Density-matrix bounds for HBF⁺ as F–B–H bends, (6e, 5o)

The model geometry is linear, with these bond lengths in Å: B–F 1.21; B–H 1.19. From there the angle F–B–H is set to θ = 90°, 105°, 120°, 135°, 150°, 165° and 180°. At each point H is the Coulomb Hamiltonian of 6 electrons in the 5 natural orbitals of a ¹A′ CASSCF/cc-pVDZ solution, with 4 inner orbitals (4 a′) kept full. This finite model is defined by its integrals in double precision, and its lower bounds say nothing about the continuum.

Orbitals at 165° (Cs labels; main atomic weights; outer means beyond the valence shells):
1 (a′): on F; F 2s 77%, F 2p 18%
2 (a′): on F; F 2p 84%, B 2p 11%
3 (a″): F 2pπ
4 (a″): partly outer F p
5 (a′): on B; B 2p 41%, B 2s 12%, non-valence 35%

E(θ) is H's lowest singlet eigenvalue, in millihartree (mEh) from −124.401 hartree. The correlation energy will mean its depth below the restricted Hartree–Fock solution of H that is reached from Φ, the closed-shell determinant of these orbitals with most weight in that state. How do the lower bounds hold up along this path, and do MP2 or coupled cluster fall below them?

Energy bounds are rounded outwards (lower ones down, upper ones up), and MP2, CCSD and CCSD(T) energies towards E. The bounds' gaps, and the percentages that follow, come from the printed numbers.

⟨H⟩ is linear in the one- and two-electron density matrices (the moments), so its minimum under conditions that every state obeys is a lower bound, here certified in interval arithmetic. The minimizing moments are called the optimum. With annihilators a, occupations n = a†a and their total N, ⟨B†B⟩ ≥ 0 for any linear combination B of monomials aa (D), a†a† (Q) or a†a (G). For aaa (T1) or a†aa (T2), the three-electron terms cancel in ⟨B†B + BB†⟩ ≥ 0. The moments are spin-invariant, and obey the sum rules ⟨X(N − 6)⟩ = ⟨XS_z⟩ = 0 for X = 1 or a†a.

Full CI gives the trial state Ψ (¹A′), which is numerically exact, so the gaps below are the lower bounds' own slack.
θ | natural occupations | weight of Φ | correlation energy | E ≤
90° | 2.00 1.98 1.97 0.03 0.02 | 0.97 | 63.0 | 57.579
105° | 2.00 1.98 1.97 0.03 0.02 | 0.98 | 61.8 | 16.602
120° | 2.00 1.98 1.98 0.02 0.02 | 0.98 | 60.6 | −13.304
135° | 2.00 1.98 1.98 0.02 0.02 | 0.98 | 59.3 | −34.665
150° | 2.00 1.98 1.98 0.02 0.02 | 0.98 | 58.1 | −49.071
165° | 2.00 1.98 1.98 0.02 0.02 | 0.98 | 56.9 | −57.416
180° | 2.00 1.98 1.98 0.02 0.02 | 0.98 | 55.9 | −59.718

Lower bounds, with each gap as a share of the correlation energy:
θ | DQ | DQG | DQG+T1 | DQG+T1+T2
90° | −88.9 (233%) | 56.490 (1.7%) | 56.793 (1.2%) | 57.417 (0.26%)
105° | −126.5 (232%) | 15.498 (1.8%) | 15.855 (1.2%) | 16.447 (0.25%)
120° | −153.0 (231%) | −14.377 (1.8%) | −14.007 (1.2%) | −13.450 (0.24%)
135° | −171.0 (230%) | −35.700 (1.7%) | −35.325 (1.1%) | −34.803 (0.23%)
150° | −182.1 (229%) | −50.069 (1.7%) | −49.693 (1.1%) | −49.202 (0.23%)
165° | −187.6 (229%) | −58.378 (1.7%) | −58.005 (1.0%) | −57.538 (0.21%)
180° | −187.5 (229%) | −60.643 (1.7%) | −60.282 (1.0%) | −59.833 (0.21%)
mean seconds | 0.05 | 0.1 | 0.2 | 0.4

Next is the DQG optimum, uncertified. An eigenvalue is the least value of a condition's mean square over B with coefficients of norm 1 (– if above −10⁻⁵).
θ | DQG gap | largest difference from Ψ's occupations | T1 eigenvalue | T2 eigenvalue | gap closed by T1
90° | 1.089 | 0.0013 | −0.00032 | −0.00063 | 28%
105° | 1.104 | 0.0012 | −0.00031 | −0.00056 | 32%
120° | 1.073 | 0.0011 | −0.00030 | −0.00054 | 34%
135° | 1.035 | 0.0010 | −0.00029 | −0.00052 | 36%
150° | 0.998 | 0.0010 | −0.00028 | −0.00050 | 38%
165° | 0.962 | 0.0009 | −0.00027 | −0.00047 | 39%
180° | 0.925 | 0.0009 | −0.00026 | −0.00045 | 39%

At 90°, Ψ has the leading weights |22200⟩ 0.974, |21111⟩ 0.011, |22020⟩ 0.0079 (digits are occupations of that point's natural orbitals, in order). The DQG optimum violates T2, for example on orbitals 2 [F 2pπ], 3 [in-plane π(B–F)], 4 [in-plane π*(B–F)] and 5 [partly outer]. Take B₁ = a†₄↓a₅↑a₄↑ and B₂ = a†₂↓a₄↑a₃↑ (braces are anticommutators).
rounded mean of | Ψ | DQG
{B₁†, B₁} = n₄↑(1−n₄↓)n₅↑ + (1−n₄↑)n₄↓(1−n₅↑) = n₄↓ − n₄↑n₄↓ + n₄↑n₅↑ − n₄↓n₅↑ | 0.00409 | 0.00392
{B₂†, B₂} = (1−n₂↓)n₃↑n₄↑ + n₂↓(1−n₃↑)(1−n₄↑) | 0.00021 | −0.00005
{B₁†, B₂} = −[n₄↑ + (1−n₄↑)]a†₂↓a†₅↑a₄↓a₃↑ = −a†₂↓a†₅↑a₄↓a₃↑ | 0.00091 | 0.00071
The last column's −0.00005 for B₂ is already impossible, and the cross term makes it worse. For B = B₁ − 4B₂, ⟨B†B + BB†⟩ = 0.00392 − 16×0.00005 − 8×0.00071 = −0.00256, against 0.00017 in Ψ. Alone, this 2×2 block, the better of two tried, gives E ≥ 56.501, closing 1.0% of the gap.

At 105°, where the DQG gap is largest in mEh, Ψ has the leading weights |22200⟩ 0.976, |21111⟩ 0.011, |22020⟩ 0.0071. The DQG optimum violates T2, for example on orbitals 2 [F 2pπ], 3 [in-plane π(B–F)], 4 [in-plane π*(B–F)] and 5 [partly outer]. Take B₁ = a†₄↓a₅↑a₄↑ and B₂ = a†₂↓a₄↑a₃↑.
rounded mean of | Ψ | DQG
{B₁†, B₁} = n₄↑(1−n₄↓)n₅↑ + (1−n₄↑)n₄↓(1−n₅↑) = n₄↓ − n₄↑n₄↓ + n₄↑n₅↑ − n₄↓n₅↑ | 0.00387 | 0.00370
{B₂†, B₂} = (1−n₂↓)n₃↑n₄↑ + n₂↓(1−n₃↑)(1−n₄↑) | 0.00021 | −0.00004
{B₁†, B₂} = −[n₄↑ + (1−n₄↑)]a†₂↓a†₅↑a₄↓a₃↑ = −a†₂↓a†₅↑a₄↓a₃↑ | −0.00088 | −0.00070
The last column's −0.00004 for B₂ is already impossible, and the cross term makes it worse. For B = B₁ + 4B₂, ⟨B†B + BB†⟩ = 0.00370 − 16×0.00004 − 8×0.00070 = −0.00254, against 0.00019 in Ψ. Alone, this 2×2 block gives E ≥ 15.514, closing 1.4% of the gap.

That optimum also violates T1, for example on orbitals 3 [in-plane π(B–F)], 4 [in-plane π*(B–F)] and 5 [partly outer]. Take B₁ = a₅↑a₄↑a₃↓ and B₂ = a₅↓a₄↑a₃↑.
rounded mean of | Ψ | DQG
{B₁†, B₁} = n₃↓n₄↑n₅↑ + (1−n₃↓)(1−n₄↑)(1−n₅↑) = 1 − n₃↓ − n₄↑ − n₅↑ + n₃↓n₄↑ + n₃↓n₅↑ + n₄↑n₅↑ | 0.00386 | 0.00372
{B₂†, B₂} = n₃↑n₄↑n₅↓ + (1−n₃↑)(1−n₄↑)(1−n₅↓) | 0.00037 | 0.00051
{B₁†, B₂} = [n₄↑ + (1−n₄↑)]a†₃↓a†₅↑a₅↓a₃↑ = a†₃↓a†₅↑a₅↓a₃↑ | 0.00116 | 0.00152
In the last column the cross term's size exceeds the Cauchy–Schwarz limit √(0.00372×0.00051) = 0.00138. For B = B₁ − 2B₂, ⟨B†B + BB†⟩ = 0.00372 + 4×0.00051 − 4×0.00152 = −0.00032, against 0.00070 in Ψ. Alone, this 2×2 block gives E ≥ 15.501, closing 0.3% of the gap.

At 165°, Ψ has the leading weights |22200⟩ 0.980, |21111⟩ 0.0090, |22020⟩ 0.0053. The DQG optimum violates T2, for example on orbitals 1 [on F] and 4 [partly outer F p]. For B = a†₁↓a₄↑a₁↑, {B†, B} = n₁↑(1−n₁↓)n₄↑ + (1−n₁↑)n₁↓(1−n₄↑) = n₁↓ − n₁↑n₁↓ + n₁↑n₄↑ − n₁↓n₄↑ has the mean 0.00001 in Ψ, but −0.00008 in that optimum. Alone, this inequality gives E ≥ −58.287, closing 9.5% of the gap.

That optimum also violates T1, for example on orbitals 1, 2 [on F], 3 [F 2pπ], 4 [partly outer F p] and 5 [on B]. Take B₁ = a₄↑a₁↓a₁↑, B₂ = a₅↓a₃↑a₂↑ and B₃ = a₄↑a₃↓a₃↑, with {B₁†, B₂} = 0.
rounded mean of | Ψ | DQG
{B₁†, B₁} = n₁↑n₁↓n₄↑ + (1−n₁↑)(1−n₁↓)(1−n₄↑) = 1 − n₁↑ − n₁↓ − n₄↑ + n₁↑n₁↓ + n₁↑n₄↑ + n₁↓n₄↑ | 0.01022 | 0.01057
{B₂†, B₂} = n₂↑n₃↑n₅↓ + (1−n₂↑)(1−n₃↑)(1−n₅↓) | 0.00342 | 0.00323
{B₃†, B₃} = n₃↑n₃↓n₄↑ + (1−n₃↑)(1−n₃↓)(1−n₄↑) | 0.00031 | 0.00008
{B₁†, B₃} = [n₄↑ + (1−n₄↑)]a†₁↑a†₁↓a₃↓a₃↑ = a†₁↑a†₁↓a₃↓a₃↑ | 0.00095 | 0.00109
{B₂†, B₃} = −[n₃↑ + (1−n₃↑)]a†₂↑a†₅↓a₄↑a₃↓ = −a†₂↑a†₅↓a₄↑a₃↓ | 0.00075 | 0.00059
For B = B₁ + B₂ − 6B₃, the last column gives ⟨B†B + BB†⟩ = 0.01057 + 0.00323 + 36×0.00008 − 12×0.00109 − 12×0.00059 = −0.00348, against 0.00440 in Ψ. Alone, this 3×3 block gives E ≥ −58.365, closing 1.4% of the gap.

MP2, CCSD (iterated from the CISD amplitudes) and CCSD(T) are floating-point values for the same H, on the restricted Hartree–Fock solution that Φ relaxes to.
θ | HOMO–LUMO gap (hartree) | MP2 | CCSD | CCSD(T)
90° | 1.31 | 65.3 | 58.43 | 57.750
105° | 1.38 | 24.3 | 17.35 | 16.758
120° | 1.43 | −5.6 | −12.63 | −13.158
135° | 1.48 | −27.0 | −34.05 | −34.529
150° | 1.50 | −41.6 | −48.51 | −48.945
165° | 1.51 | −50.0 | −56.90 | −57.298
180° | 1.52 | −52.5 | −59.23 | −59.605
All the values shown lie above the upper bounds, and so above E.

One point's lower bound and another's upper bound enclose E(90°) − E(180°), which the trial energies put at 117.297.
conditions | at least | at most | width over that
DQG | 56.490 − (−59.718) = 116.208 | 57.579 − (−60.643) = 118.222 | 1.7%
DQG+T1 | 56.793 − (−59.718) = 116.511 | 57.579 − (−60.282) = 117.861 | 1.2%
DQG+T1+T2 | 57.417 − (−59.718) = 117.135 | 57.579 − (−59.833) = 117.412 | 0.24%
DQG proves that 180° is the lowest of these points in this orbital space, whereas DQ cannot rule out 90°, 105°, 120°, 135°, 150° or 165°.